Gap of a frustration-free condensate with 5 modes

N bosons with annihilators a, b, c, d, e have the Hamiltonian H/N, where H = B₁†B₁ + B₂†B₂ + B₃†B₃ + B₄†B₄ + B₅†B₅ + 2B₆†B₆ + B₇†B₇ + B₈†B₈ and
B₁ = a² − c²
B₂ = ae − ce
B₃ = b² − bc
B₄ = bc − c²
B₅ = bd − be
B₆ = be − ce
B₇ = cd − ce
B₈ = d² − e²
Bound the least nonzero level Δ as N → ∞.

All bounds are rounded outwards (lower ones down, upper ones up). The percentage width comes from the printed bounds.

H is a sum of positive terms hᵢⱼ, one for each pair of particles. On monomials in the creation operators it acts by differentiation, and is an integer matrix. It conserves n(d) + n(e). Two particles: H = [[2,0,0,−2], [0,2,−1,0], [0,−2,2,−2], [−2,0,−1,4]] on a²,b²,bc,c²; H = [[1,0,0,0,−1], [0,1,−1,0,0], [0,−1,3,0,−2], [0,0,0,1,−1], [−1,0,−2,−1,4]] on ae,bd,be,cd,ce; H = [[2,−2], [−2,2]] on d²,e²; and H = 0 on any other pair. So a pair term has norm at most 5.896.

Upper bounds. A condensate φ on which every B vanishes has zero energy. Move one boson to an eigenvector of the weighted sum of ∇B∇Bᵀ/|φ|². That state is an eigenstate of H/N up to an error of order 1/√N, so each nonzero eigenvalue x is at least Δ. A search for condensates with low x gave these examples. By amplitudes a:b:c:d:e,
0:0:0:1:−1 has [[1,0,−1,0,0], [0,6,−2,0,0], [−1,−2,7,0,0], [0,0,0,4,4], [0,0,0,4,4]]/2, x(x − 4)(2x³ − 14x² + 25x − 8) = 0, so Δ ≤ 0.4077.
1:−1:−1:0:0 has [[4,0,4,0,0], [0,2,−2,0,0], [4,−2,6,0,0], [0,0,0,2,−2], [0,0,0,−2,6]]/3, x(9x² − 24x + 8)(3x² − 12x + 8) = 0, so Δ ≤ (4 − 2√2)/3 ≤ 0.3906.
1:1:1:6:6 has [[40,0,−40,0,0], [0,74,−74,0,0], [−40,−74,114,0,0], [0,0,0,146,−146], [0,0,0,−146,146]]/75, x²(75x − 292)(375x² − 1140x + 592) = 0, so Δ ≤ 0.6646.
1:1:1:1:1 has [[5,0,−5,0,0], [0,4,−4,0,0], [−5,−4,9,0,0], [0,0,0,6,−6], [0,0,0,−6,6]]/5, x²(5x − 12)(5x² − 18x + 12) = 0, so Δ ≤ (9 − √21)/5 ≤ 0.8835.
1:1:1:2:2 has [[8,0,−8,0,0], [0,10,−10,0,0], [−8,−10,18,0,0], [0,0,0,18,−18], [0,0,0,−18,18]]/11, x²(11x − 36)(121x² − 396x + 240) = 0, so Δ ≤ (18 − 2√21)/11 ≤ 0.8032.

Lower bounds. H² sums products of pair terms that coincide (≥ 0), share one particle (T) or are disjoint (R ≥ 0). If T + tR ≥ κH for n particles and some fixed t, averaging over the n-subsets of N particles gives T + tR(n − 3)/(N − 3) ≥ κH(N − 2)/(n − 2). For large N the left side is at most H², so Δ ≥ κ/(n − 2). For n = 3, κ is the least generalized eigenvalue away from the zero mode. On the classes of connected states on which H acts, leaving out repeated spectra:
a³,ab²,abc,ac²: H = [[6,0,0,−2], [0,2,−1,0], [0,−2,2,−2], [−6,0,−1,4]], T = [[24,0,0,−8], [0,0,0,0], [0,0,0,0], [−24,0,0,8]], κ²(κ − 4) = 0, κ = 0
a²b,a²c,b³,b²c,bc²,c³: H = [[2,0,0,0,−2,0], [0,2,0,0,0,−6], [0,0,6,−2,0,0], [0,0,−6,6,−4,0], [−2,0,0,−4,8,−6], [0,−2,0,0,−2,12]], T = [[0,0,0,4,−8,12], [0,8,0,0,8,−48], [0,0,30,−16,6,0], [4,0,−48,42,−36,18], [−8,8,18,−36,58,−84], [4,−16,0,6,−28,102]], κ⁵ − 19κ⁴ + 104κ³ − 112κ² − 240κ + 128 = 0, κ = −1.251
the 12 states connected to a²d: κ = −1.051
ad²,ade,ae²,bd²,bde,be²,cd²,cde,ce²: H = [[2,0,−2,0,0,0,0,0,0], [0,1,0,0,0,0,0,−1,0], [−2,0,4,0,0,0,0,0,−2], [0,0,0,4,−1,−2,0,0,0], [0,0,0,−2,4,−2,0,−2,0], [0,0,0,−2,−1,8,0,0,−4], [0,0,0,0,0,0,4,−1,−2], [0,−1,0,0,−2,0,−2,5,−2], [0,0,−2,0,0,−4,−2,−1,10]], T = [[0,0,−4,0,0,0,0,0,4], [0,0,0,0,0,0,0,−1,2], [−4,0,12,0,0,4,4,1,−18], [0,0,0,10,−2,−14,0,0,8], [0,0,0,−4,8,−12,0,−4,8], [0,0,4,−14,−6,50,8,4,−44], [0,0,4,0,0,8,10,−2,−18], [0,−1,2,0,−4,8,−4,10,−16], [4,1,−18,8,4,−44,−18,−8,74]], 21κ⁸ − 350κ⁷ + 1847κ⁶ − 3248κ⁵ − 1726κ⁴ + 10567κ³ − 7708κ² − 564κ + 224 = 0, κ = −1.583
d³,de²: H = [[6,−2], [−6,2]], T = [[24,−8], [−24,8]], κ = 4
That proves nothing.
For n = 4, t = 1, κ is the least generalized eigenvalue away from the zero mode. On the classes of connected states on which H acts:
the 9 states connected to a⁴: κ = 0.8735
a³b,a³c,ab³,ab²c,abc²,ac³: H = [[6,0,0,0,−2,0], [0,6,0,0,0,−6], [0,0,6,−2,0,0], [0,0,−6,6,−4,0], [−6,0,0,−4,8,−6], [0,−6,0,0,−2,12]], T + R = [[24,0,0,4,−16,12], [0,48,0,0,8,−72], [0,0,30,−16,6,0], [12,0,−48,42,−36,18], [−48,24,18,−36,66,−84], [12,−72,0,6,−28,126]], κ⁵ − 27κ⁴ + 256κ³ − 1032κ² + 1680κ − 832 = 0, κ = 0.8648
the 20 states connected to a³d: κ = −0.2818
the 18 states connected to a²d²: κ = −0.2996
the 12 states connected to ad³: κ = −0.2383
d⁴,d²e²,e⁴: H = [[12,−2,0], [−12,4,−12], [0,−2,12]], T + R = [[120,−24,24], [−144,48,−144], [24,−24,120]], (κ − 8)(κ − 12) = 0, κ = 8
d³e,de³: H = [[6,−6], [−6,6]], T + R = [[48,−48], [−48,48]], κ = 8
That proves nothing.

Lower bounds on Δ as n grows. Knabe's version uses only the n-particle gap ε and the pair term's norm, and the other columns are κ/(n − 2):
n | largest matrix | gap ε of H ≥ | Knabe (ε − 5.896)/(n − 2) | t = 0 | t = 1 | t = 100 | seconds
3 | 12 | 0.6273 | none | fails (≈ −1.6) | fails (≈ −1.6) | fails (≈ −1.6) | 0.03
4 | 20 | 1.031 | none | fails (≈ −0.65) | fails (≈ −0.15) | 0.0263 | 0.05
5 | 30 | 1.427 | none | fails (≈ −0.086) | 0.0588 | 0.367 | 0.07
7 | 63 | 2.212 | none | 0.0913 | 0.195 | 0.3845 | 0.2
10 | 144 | 3.386 | none | 0.194 | 0.268 | 0.3871 | 0.6
15 | 396 | 5.34 | none | 0.263 | 0.314 | 0.3885 | 5

So 0.3885 ≤ Δ ≤ 0.3906, a width of 0.54% of the upper bound. A worst state (uncertified) at n = 15, t = 100 has mean composition 31:31:31:6:1%, against 33:33:33:0:0% (100% in all before rounding) for the best condensate above.